A moment hierarchy for spins 1 on a polyhedron of 5 quadrilaterals and 12 pentagons

All 25 sites have spin s = 1. H = Σ J Sᵢ·Sⱼ over 40 bonds:
J = 1 on the path 1–2–…–25, 1–5, 1–13, 2–11, 3–9, 4–7, 5–14, 6–16, 7–18, 8–19, 10–20, 12–21, 13–22, 15–23, 17–24, 19–25, 21–25
It has 8.5×10¹¹ states and 20 site symmetries. Enclose its ground-state energy E₀.

Bounds are rounded outwards (lower ones down, upper ones up). Gaps and percentages come from the printed bounds.

Luttinger–Tisza. As a matrix, J + diag(μ) ⪰ 0 for μ = 2.45 on {1,4,6,8,12,14,18,20,22,25}, 2.07 on {2,3,9,10,11,15,16,17,23,24} and 3.64 on {5,7,13,19,21}. Then H + ½Σ μSᵢ² is a sum of squares, and E₀ ≥ −½Σ μ s(s+1) = −½(10×2.45×2 + 10×2.07×2 + 5×3.64×2) ≥ −63.400. With s² instead, unentangled states have ⟨H⟩ ≥ −31.700.

Or split H into solvable pieces and their symmetry images, and add up the minima. S(A) sums the spins on the sites A:
  0.5 S₅·S(1,4,6,14) ≥ −0.5×1×(4 + 1) = −2.5 [5 images]
  0.5 S₁·S(2,5,13) ≥ −0.5×1×(3 + 1) = −2 [10 images]
  0.5 S₂·S(1,3,11) ≥ −0.5×1×(3 + 1) = −2 [10 images]
Pairs in several pieces get their full J: 2×0.5 = 1 on 1–2, 1–5, 2–3 (and pairs equivalent by symmetry). So E₀ ≥ −5×2.5 − 10×2 − 10×2 = −52.5. Luttinger–Tisza's optimum would make 0.5 S₅·S(1,4,6,14) ≈ −3.6, below its minimum.

Singlets on 2–11, 3–4, 5–14, 6–16, 7–18, 8–9, 10–20, 12–21, 13–22, 15–23, 17–24, 19–25 give E₀ ≤ −12×2 = −24.

Matrix-product states of spin 1 keeping 10, 30, 100 and 300 multiplets (49 s) certify E₀ ≤ −39.129, −40.418, −40.878 and −40.975. From below, minimize ⟨H⟩ over moments that obey ⟨O†O⟩ ≥ 0 for O in a growing span of operators, and two commutator conditions that any ground state meets. Quadratics are Sᵢ·Sⱼ, Sᵢ×Sⱼ and the symmetric traceless tensors SᵢᵃSⱼᵇ (also with i = j). Gaps are relative to the best trial energy, −40.975:
  the identity and the 25 spins, which is Luttinger–Tisza with the best μ (24 moments, <0.1 s): E₀ ≥ −63.295, gap 54%
  + quadratics on the 40 bonds (234 moments, 0.1 s): E₀ ≥ −44.869, gap 9.5%
  + quadratics on 120 pairs within distance 2 (1117 moments, 1 s): E₀ ≥ −44.245, gap 8.0%
  + quadratics on all 300 pairs (2442 moments, 18 s): E₀ ≥ −43.484, gap 6.1%
  + ⟨[H, Sᵢ·Sⱼ×Sₖ]⟩ = 0 (2442 moments, 18 s): E₀ ≥ −43.415, gap 6.0%
  + ⟨[O†, [H, O]]⟩ ≥ 0 (2442 moments, 38 s): E₀ ≥ −43.089, gap 5.2%
So −1.7236 ≤ E₀/25 ≤ −1.6390. Entanglement gains at least −31.7 + 40.975 = 9.275, and the enclosure's width, 2.114, is 23% of that.

The quadratics gain 19.811 in reaching −43.484. That bound falls to −45.296 (9% of the gain lost) without Sᵢ·Sⱼ, falls to −53.151 (49% of the gain lost) without Sᵢ×Sⱼ and falls to −43.565 (under 1% of the gain lost) without the tensors.

Uncertified mean ⟨Sᵢ·Sⱼ⟩ in the last relaxation (trial state in brackets), for 125 of the 300 pairs:
  distance 1: −1.092 (−1.032) on 10 pairs like 1–2, −1.094 (−1.066) on 20 pairs like 1–5, −1.030 (−0.933) on 10 pairs like 2–3
  distance 2: 0.226 (0.154) on 20 pairs like 1–3, 0.433 (0.453) on 10 pairs like 1–4, 0.590 (0.574) on 10 pairs like 1–6, 0.776 (0.751) on 5 pairs like 1–14
  distance 3: −0.540 (−0.577) on 20 pairs like 1–7
  distance 4: 0.526 (0.519) on 10 pairs like 1–8
  distance 5: −0.530 (−0.557) on 10 pairs like 1–19
The pieces' gap of 28% arises as the trial state's unrounded correlations give 0.5 S₅·S(1,4,6,14) ≈ −2.13 against −2.5, 0.5 S₁·S(2,5,13) ≈ −1.58 against −2 and 0.5 S₂·S(1,3,11) ≈ −1.45 against −2.

With ⟨H⟩ at most the trial energy, quadratics and commutators certify that in any ground state ⟨Sᵢ·Sⱼ⟩, averaged over the 10 pairs like 2–3, is in [−1.27, −0.574], out of [−2, 1]. Likewise S(S+1) ≤ 28.6, so the total spin is at most 4.